The lowest [3,1]G level of four electrons on a many-valley donor of charge 6, by projecting the repulsion

In an isotropic effective-mass model, four electrons with spin and valley labels are bound to a fixed charge Z = 6. In the continuum and in effective hartree, H = Σᵢ(pᵢ²/2 − 6/rᵢ) + Σᵢ<ⱼ 1/rᵢⱼ. The sector [3,1]G has an orbital function of Young symmetry [3,1] (three electrons can share an orbital, but not four), L = 4 and even parity, with multiplets at E₁ ≤ E₂ ≤ …. Enclose E₁.

Bounds and ranges are rounded outwards (lower ends down, upper ends up), with the blocks' levels rounded down. The shares kept and each step's gap come from the printed numbers.

Without repulsion the orbitals lie at −18/n², and [3,1]G begins with 1s³5g at −54.72; 1s³6g at −54.5. So E₁ ≥ −54.72. As Z → ∞ the lowest level becomes 1s³5g. The hydrogenic Slater integrals of 1s³5g, in units of Z, are F⁰ = 5/8 for 1s²; F⁰ = 0.04000, G⁴ = 325/3265173504 for 1s5g.

For a projector P on pair functions, Cauchy–Schwarz gives 1/r₁₂ ≥ P(P r₁₂ P)⁻¹P (Bazley). With a single function this replaces ⟨1/r₁₂⟩ by 1/⟨r₁₂⟩. At Z = 6 the six pairs of 1s³5g [3,1]G are:
pair | number | ⟨1/r₁₂⟩ | ⟨r₁₂⟩ | share kept
1s² [2]S | 3 | F⁰ = 3.750 | 0.3646 | 73%
1s5g [1,1]G | 2 | F⁰ − G⁴/9 = 0.2400 | 4.590 | 91%
1s5g [2]G | 1 | F⁰ + G⁴/9 = 0.2400 | 4.590 | 91%
Summed over pairs, that keeps 8.88 of a repulsion of 12.0.

Let P cover all pairs from 1s, 5g, so that an electron outside this set feels no repulsion. Lower all omitted orbitals of each l to the first of them, written for instance ≥6g (Fox). This comparison Hamiltonian splits into blocks. The inner block, with all four in the set, has 13 states, starting at −45.838. The others have infinitely degenerate levels. Here are the lowest few, one for each symmetry of the core, which is named by its largest component:
1s³ [3]S + ≥6g: −45.772 − 18/36 ≥ −46.272
1s² [2]S + ≥2p, ≥4f: −33.258 − 18/4 − 18/16 ≥ −38.883
The first undercuts −45.838, so E₁ ≥ −46.272.

Next we add hydrogenic shells or compact orbitals r^(l+j) exp(−12r), j = 0, 1, …, whose one-electron levels are also replaced by lower bounds. Compact (1,1) means one s and one p in all. At each step E₁ lies above the lesser of the two block columns, and below full CI in the same orbitals, all verified in interval arithmetic. Gaps are relative to 10.996, the best CI energy's rise above −54.72, and times leave out the integrals and the other moves.
step | added | states | inner block's lowest level | lowest other block | CI | gap | seconds | other moves tried, and their gaps
1 | 1s, 5g | 13 | −45.838 | [3]S + ≥6g at −46.272 | −42.750 | 32% | 0.5 | –
2 | compact (1,1) | 43 | −44.548 | [3]S + ≥6g at −44.981 | −43.045 | 18% | 0.06 | 6g–7g: 28%
3 | compact (2,2,1) | 363 | −44.020 | [3]S + ≥6g at −44.454 | −43.376 | 9.8% | 0.4 | 6g–7g: 14%
4 | 6g–7g | 2719 | −44.134 | [3]S + ≥8g at −44.236 | −43.556 | 6.2% | 1.4 | compact (3,3,2,1): 7.1%
5 | compact (3,3,2,1) | 10089 | −43.956 | [3]S + ≥8g at −44.057 | −43.679 | 3.4% | 2.8 | 8g–9g: 5.3%
6 | compact (5,4,3,2) | 30908 | −43.888 | [3]S + ≥8g at −43.989 | −43.724 | 2.4% | 8.8 | 8g–9g: 2.5%
Step 4 moves the limiting block's ≥6g to ≥8g, worth 18(1/36 − 1/64) = 0.219, and the bound, now set by [3]S + ≥8g, gains 0.218. The block [3]S + ≥8g still limits the last step. Further shells weren't added, within the limits set on the ladder. Thus −43.989 ≤ E₁ ≤ −43.724, from step 6.

These diagnostics are uncertified, and use unrounded values. The last CI state's repulsion of 10.0 comes mainly from the pair symmetries below. The fourth column is the share that the projection misses in each step's own CI state. The last is how far the lowest inner level, whichever state that then is, falls if this symmetry's repulsion is dropped.
symmetry | pairs | repulsion | missed at steps 1–6 | fall
[2]S | 3.00 | 9.66 | 27%, 6.6%, 2.9%, 2.9%, 2.0%, 1.6% | 10.3
[1,1]G | 2.00 | 0.244 | 9.2%, 9.2%, 9.2%, 0.10%, 0.11%, 0.11% | 0.321
[2]G | 1.00 | 0.122 | 9.2%, 9.2%, 9.2%, 0.10%, 0.11%, 0.11% | 0.140
In all 0.15 is missed, 99.5% of it in [2]S pairs, against a last gap of 0.265 that includes a drop of 0.101 to the block [3]S + ≥8g. Traces aside, the CI state (in brackets, the inner block's) has 2.997 (2.997) s, 0.003 (0.002) p and 1.000 (1.000) g electrons, and in unscreened orbitals it includes 57% (56%) 1s³6g, 27% (27%) 1s³5g and 12% (13%) 1s³7g.

The [3,1]G continuum starts at the lowest [3]S level of three electrons, which a separate calculation puts in [−43.56, −43.55]. So E₁ is bound by 0.16 to 0.44. With the inner block's next level in place of its lowest, the best step gives only E₂ ≥ −43.989, which proves no gap above E₁.

Beyond first order, Δ = E₁ + (38/25)Z² − 1.99500Z lies in [−1.239, −0.974]. Projection and CI at other charges give:
Z = 4 (1s, 5g–7g + 14 compact): E₁ in [−17.510, −17.298], Δ in [−1.170, −0.958]
Z = 10 (1s, 5g–7g + 14 compact): E₁ in [−133.338, −133.027], Δ in [−1.288, −0.977]